Casimir bounds for spins 1 on a pentagonal prism with all its sides capped

All 15 sites have spin s = 1. H = Σ J Sᵢ·Sⱼ over 35 bonds:
J = 4 on 1–2, 1–5, 2–3, 3–4, 4–5, 6–7, 6–10, 7–8, 8–9, 9–10
J = 2 on 1–6, 1–11, 2–7, 2–12, 3–8, 3–13, 4–9, 4–14, 5–10, 5–15, 6–11, 7–12, 8–13, 9–14, 10–15
J = −1 on 1–15, 2–11, 3–12, 4–13, 5–14, 6–15, 7–11, 8–12, 9–13, 10–14
Bound E₀, the lowest of its 1.4×10⁷ energies, by splitting H into solvable pieces.

Bounds are rounded outwards (lower ones down, upper ones up). Gaps, the slack and its shares come from the printed numbers.

If H is a sum of pieces, E₀ is at least the sum of their lowest eigenvalues. S(A) sums the spins on the sites A, so S(A)² = Σ s(s+1) + 2Σ Sᵢ·Sⱼ. Two such spins of sizes a and b, coupled to c (written a ⊗ b → c), have S(A)·S(B) = [c(c+1) − a(a+1) − b(b+1)]/2. Images are under the 10 symmetries generated by (1 2 3 4 5)(6 7 8 9 10)(11 12 13 14 15) and (1 6)(2 7)(3 8)(4 9)(5 10).

Minimizing each bond, E₀ ≥ −10×4×1×(1 + 1) − 15×2×1×(1 + 1) − 10×1×1 = −150. That would need S₁·S(2,5,6,11) = −4×2 = −8, below its minimum −5.

A star is a site with some of its neighbours. A linear program shares the couplings among stars:
  S₁·S(2,5,6,11) ≥ −1×(4 + 1) = −5 [10 images]
  S₁·S(2,5,11) ≥ −1×(3 + 1) = −4 [10 images]
  −S₁·S₁₅ ≥ −1×1 = −1; likewise S₂·S₁₁, S₃·S₁₂, S₄·S₁₃, S₅·S₁₄, S₆·S₁₅, S₇·S₁₁, S₈·S₁₂, S₉·S₁₃ and S₁₀·S₁₄
Pairs in several pieces get their full J: 4×1 = 4 on 1–2; 2×1 = 2 on 1–6, 1–11 (and pairs equivalent by symmetry). So E₀ ≥ −10×5 − 10×4 − 10×1 = −100. Triangles such as S(1,2,11)² gain nothing. Bicliques such as S(1,7)·S(2,6,11) gain nothing.

S(A)², S(B)² and S(A)·S(B) commute, so mixed pieces are solvable too, bonded or not:
  −0.02 S₁·S(3,4,6,7,12) + 0.01 S(3,4,6,7,12)² is least at 1 ⊗ 1 → 2: −0.02×1 + 0.01×2 = 0 [10 images]
  −0.29 S₁·S(3,4,9,10,15) + 0.055 S(3,4,9,10,15)² is least at 1 ⊗ 2 → 3: −0.29×2 + 0.055×6 = −0.25 [10 images]
  −0.22 S₁·S(6,7,10,12,15) + 0.055 S(6,7,10,12,15)² is least at 1 ⊗ 2 → 3: −0.22×2 + 0.055×6 = −0.11 [10 images]
  −0.14 S(1,2)·S(4,7,8,13) + 0.14 S(1,2)² + 0.015 S(4,7,8,13)² is least at 0 ⊗ 0 → 0: −0.14×0 + 0.14×0 + 0.015×0 = 0 [10 images]
  −0.11 S₁₁·S(1,2,5,7,14) + 0.025 S(1,2,5,7,14)² is least at 1 ⊗ 2 → 3: −0.11×2 + 0.025×6 = −0.07 [10 images]
  −0.18 S₁₁·S(2,3,4,5,10) + 0.045 S(2,3,4,5,10)² is least at 1 ⊗ 2 → 3: −0.18×2 + 0.045×6 = −0.09 [10 images]
  0.94 S₁·S(2,5,6,11) + 0.155 S(2,5,6,11)² is least at 1 ⊗ 3 → 2: 0.94×(−4) + 0.155×12 = −1.9 [10 images]
  0.48 S₁·S(2,5,11) + 0.08 S(2,5,11)² is least at 1 ⊗ 3 → 2: 0.48×(−4) + 0.08×12 = −0.96 [10 images]
  −0.77 S₁₁·S(2,7) + 0.19 S(2,7)² is least at 1 ⊗ 2 → 3: −0.77×2 + 0.19×6 = −0.4 [5 images]
Pairs in several pieces get their full J: 2×0.94 + 2×0.48 + 0.28 + 4×0.11 + 3×0.09 + 2×0.05 + 0.03 + 2×0.02 = 4 on 1–2; 0.31 + 0.16 + 0.11 + 3×0.09 + 0.05 − 2×0.02 − 2×0.14 − 2×0.29 = 0 on 1–3; 2×0.94 + 0.38 + 2×0.11 + 2×0.09 + 2×0.05 − 2×0.02 − 2×0.14 − 2×0.22 = 2 on 1–6; 2×0.31 + 2×0.11 + 0.09 + 0.05 + 0.03 + 0.02 − 0.02 − 2×0.14 − 2×0.22 − 0.29 = 0 on 1–7; 0.11 + 2×0.09 + 0.05 + 0.03 + 3×0.02 − 0.14 − 0.29 = 0 on 1–8; 0.94 + 0.48 + 0.31 + 3×0.11 + 0.03 + 0.02 − 0.11 = 2 on 1–11; 0.31 + 0.16 + 3×0.11 + 0.03 + 0.02 − 0.02 − 0.11 − 0.14 − 2×0.18 − 0.22 = 0 on 1–12; 2×0.11 + 2×0.05 − 0.14 − 0.18 = 0 on 1–13; 0.11 + 0.05 + 0.02 − 0.18 = 0 on 1–14; 0.31 + 0.16 + 0.11 + 0.05 + 0.03 + 0.02 − 2×0.11 − 0.18 − 0.22 − 0.29 − 0.77 = −1 on 1–15; 2×0.11 − 2×0.11 = 0 on 11–13 (and pairs equivalent by symmetry). Subtract the squares' s(s+1) terms, 23.4×2 = 46.8. So E₀ ≥ −10×0.25 − 10×0.11 − 10×0.07 − 10×0.09 − 10×1.9 − 10×0.96 − 5×0.4 − 46.8 = −82.6.

Any state's mean energy bounds E₀ from above. A collinear state with 2, 4, 5, 7, 9, 11, 13 down frustrates 1–6, 2–7, 3–8, 4–5, 4–9, 5–14, 6–10, 10–15 and gives −8×4 − 10×2 − 9×1 + 1 + 5×2 + 2×4 = −42. In a coupled state Sᵢ acts as gᵢS(A) (projection theorem), with g = 1 at first. Joining A to B adds the energy K times the product S(A)·S(B), where K = Σ J gᵢgⱼ over the bonds between them:
  Align S(2,5,11) to 3: g = 1/3, inner bonds −1×1 = −1.
  Align S(9,13) to 2: g = 1/2, inner bonds −1×1 = −1.
  Align S(10,14) to 2: g = 1/2, inner bonds −1×1 = −1.
  Align S(12,15) to 2: g = 1/2.
  S₃ with S₄, 1 ⊗ 1 → 1: product (2 − 2 − 2)/2 = −1, K = 4, energy −4; g scales by 1/2 and 1/2.
  S₁ with S(2,5,11), 1 ⊗ 3 → 2: product (6 − 2 − 12)/2 = −4, K = 2×4×(1/3) + 2×(1/3) = 10/3, energy −40/3; g scales by (2 − 4)/6 = −1/3 and 4/3.
  S(1,2,5,11) with S(3,4), 2 ⊗ 1 → 1: product (2 − 6 − 2)/2 = −3, K = 2×4×(4/9)×(1/2) = 16/9, energy −16/3; g scales by (6 − 3)/2 = 3/2 and −1/2.
  S₈ with S(9,13), 1 ⊗ 2 → 1: product (2 − 2 − 6)/2 = −3, K = 4×(1/2) + 2×(1/2) = 3, energy −9; g scales by (2 − 3)/2 = −1/2 and 3/2.
  S(1…5,11) with S(12,15), 1 ⊗ 2 → 1: product (2 − 2 − 6)/2 = −3, K = −1×(−1/2)×(1/2) + 2×2×(1/2)×(2/3) − 1×(−1/4)×(1/2) = 41/24, energy −5.125; g scales by (2 − 3)/2 = −1/2 and 3/2.
  S(1…5,11,12,15) with S₆, 1 ⊗ 1 → 2: product (6 − 2 − 2)/2 = 1, K = 2×(1/4) + 2×(−1/3) − 1×(3/4) = −11/12, energy −11/12; g scales by 1/2 and 1/2.
  S(8,9,13) with S(10,14), 1 ⊗ 2 → 1: product (2 − 2 − 6)/2 = −3, K = 4×(1/2)×(3/4) + 2×(1/2)×(3/4) = 2.25, energy −6.75; g scales by (2 − 3)/2 = −1/2 and 3/2.
  S(1…6,11,12,15) with S₇, 2 ⊗ 1 → 1: product (2 − 6 − 2)/2 = −3, K = 2×(−1/6) + 4×(1/2) − 1×(−1/6) + 2×(3/8) = 31/12, energy −7.75; g scales by (6 − 3)/2 = 3/2 and −1/2.
  S(1…7,11,12,15) with S(8,9,10,13,14), 1 ⊗ 1 → 0: product (0 − 2 − 2)/2 = −2, K = 601/256, energy −601/128.
So E₀ ≤ −3×1 − 4 − 40/3 − 16/3 − 9 − 5.125 − 11/12 − 6.75 − 7.75 − 601/128 < −59.903, with S = 0.

method | certified E₀ | relative gap to −71.387
35 bonds | ≥ −150.000 | 110%
+ 315 stars | ≥ −100.000 | 40%
+ 20 triangles | ≥ −100.000 | 40%
+ 40 bicliques | ≥ −100.000 | 40%
85 pieces as above | ≥ −82.600 | 16%
best mixed pieces found on pairs, ≤ 6 connected sites, stars or bicliques (0.3 s) | ≥ −82.308 | 15%
SDP, ⟨O†O⟩ ≥ 0 for O linear in the spins (12 moments, <0.1 s) | ≥ −105.312 | 48%
SDP, O quadratic (585 moments, 2 s) | ≥ −74.865 | 4.9%
collinear | ≤ −42.000 | 41%
coupled | ≤ −59.903 | 16%
matrix-product state (80 multiplets kept, S = 0, 2 s) | ≤ −71.387 | 0

Uncertified ⟨Sᵢ·Sⱼ⟩, averaged over images, in the matrix-product state (coupled state in brackets): −1.170 (−1.000) on 1–2, 0.241 (0.230) on 1–6, −1.007 (−0.833) on 1–11, 0.687 (0.554) on 1–15. The last split's slack, −71.387 + 82.6 = 11.213, divides among its pieces by how far their means in that state (from unrounded correlations) exceed their minima:
piece | mean | minimum | share with images
0.94 S₁·S(2,5,6,11) + 0.155 S(2,5,6,11)² | −1.634 | −1.9 | 24%
−0.29 S₁·S(3,4,9,10,15) + 0.055 S(3,4,9,10,15)² | −0.06 | −0.25 | 17%
−0.14 S(1,2)·S(4,7,8,13) + 0.14 S(1,2)² + 0.015 S(4,7,8,13)² | 0.185 | 0 | 16%
−0.11 S₁₁·S(1,2,5,7,14) + 0.025 S(1,2,5,7,14)² | 0.030 | −0.07 | 9%
−0.18 S₁₁·S(2,3,4,5,10) + 0.045 S(2,3,4,5,10)² | 0.009 | −0.09 | 9%
−0.77 S₁₁·S(2,7) + 0.19 S(2,7)² | −0.21 | −0.4 | 8%
−0.22 S₁·S(6,7,10,12,15) + 0.055 S(6,7,10,12,15)² | −0.027 | −0.11 | 7%
0.48 S₁·S(2,5,11) + 0.08 S(2,5,11)² | −0.884 | −0.96 | 7%
−0.02 S₁·S(3,4,6,7,12) + 0.01 S(3,4,6,7,12)² | 0.027 | 0 | 2%
Rounding makes the shares total 99%.